Stretching zero-point energy of PF₂⁻

Consider the 2 bonds of PF₂⁻, leaving out all other motion: 1 and 2 are P–F (1.698 Å, a = 1.95 Å⁻¹). With Δrᵢ a bond's extension and aᵢ its Morse parameter, let xᵢ = aᵢΔrᵢ ∈ ℝ, pᵢ = −i∂/∂xᵢ and yᵢ = 1 − exp(−xᵢ). Wilson's kinetic matrix and B3LYP/def2-TZVPPD force constants, rounded and without couplings under 0.4%, give symmetric matrices g and f. In cm⁻¹, H = p·gp + y·fy, with

p·gp = 5.44(p₁² + p₂²) − 0.39p₁p₂,
y·fy = 18400(y₁² + y₂²) + 3700y₁y₂.

Bound its lowest eigenvalue E. All claims are about this model, not about experiment.

Bounds, including any figure marked "at least" or "at most", are rounded outwards (lower ones down, upper ones up); within lower bounds, ε and d·η/2 are rounded up, and the bonds' energies down. The percentages below come from the printed numbers.

Uncoupled, each bond would be a Morse oscillator with energy √(gᵢᵢfᵢᵢ) − gᵢᵢ/4, in all 2·315.020 = 630.040. Since |2gᵢⱼpᵢpⱼ| ≤ ε(gᵢᵢpᵢ² + gⱼⱼpⱼ²) for ε = |gᵢⱼ|/√(gᵢᵢgⱼⱼ), and likewise for f, paying for the cross terms leaves the shares (0.964, 0.964) of the gᵢᵢ and (0.899, 0.899) of the fᵢᵢ. So E ≥ 2·293.21 = 586.42, and with one quantum in bond 1 the next level is at least 1164.99.

Completing a square with any vector field F(x) gives p·gp ≥ div F − F·g⁻¹F. Take F = N(y − η) for a matrix N with diagonal d, so that div F = Σdᵢ(1 − yᵢ), and put η = f⁻¹d/2. What remains is a quadratic form, and

E ≥ tr N − d·η/2 whenever f − Nᵀg⁻¹N ⪰ 0.

For N = diag(305.3, 305.3) that matrix has the pivots 1240, 18.1, and E ≥ 610.6 − 2.31. The choice N = √(gf) makes the matrix vanish. Its trace is half the sum of the harmonic frequencies 610.8, 651.8, which before their rounding is at least 631.2844. It has d = (315.64, 315.64) and η = (0.00779, 0.00779), whose unrounded values give d·η/2 ≤ 2.4601. A rounded version that passes the test exactly is N = [315.64, 10.26; 10.26, 315.64], which gives 628.8200.

From above, take the product of exp(−bᵢ(1 − mᵢ)xᵢ + bᵢyᵢ), with b = (58.16, 58.16) and means ⟨y⟩ = m = (0.00781, 0.00781). Its energy is 313.92 (kinetic) + 313.90 (variances) + 2.47 (m·fm). Ritz's method multiplies it by polynomials in y. Each distance below is to the best opposite bound, 628.829022 or 628.829026, relative to the anharmonic correction 2.4601.

method | bound | distance | time
N diagonal | ≥ 608.29 | 835% | 20 ms
N full (4 entries) | ≥ 628.8243 | 0.19% | 2 ms
degree 0 (1 function) | ≤ 630.3 | 60% | 10 ms
degree 2 (6 functions) | ≤ 628.842 | 0.53% | 10 ms
degree 4 (15 functions) | ≤ 628.829120 | 0.0040% | 10 ms
degree 6 (28 functions) | ≤ 628.829026 | 0.00016% | 20 ms

Temple's inequality, with the variance 0.001295 at degree 6 and the next level's bound 1164.99, gives E ≥ 628.829022. That beats the full N. So 628.829022 ≤ E ≤ 628.829026 for PF₂⁻, and the uncoupled value is too high by at least 1.2.

Relative to the diagonal, bonds 1 and 2 are coupled by −0.036 in g and 0.101 in f, and their y's have correlation −0.068 in the Ritz state. Ignoring it costs at most 21 from below (N diagonal) and at most 1.5 from above (a product).

Gaps and ratios use the printed bounds unless stated. Intermediate decimals and uncertified values are each rounded from full precision. The final lower bound is from Temple's inequality. The rounded N that is printed proves less.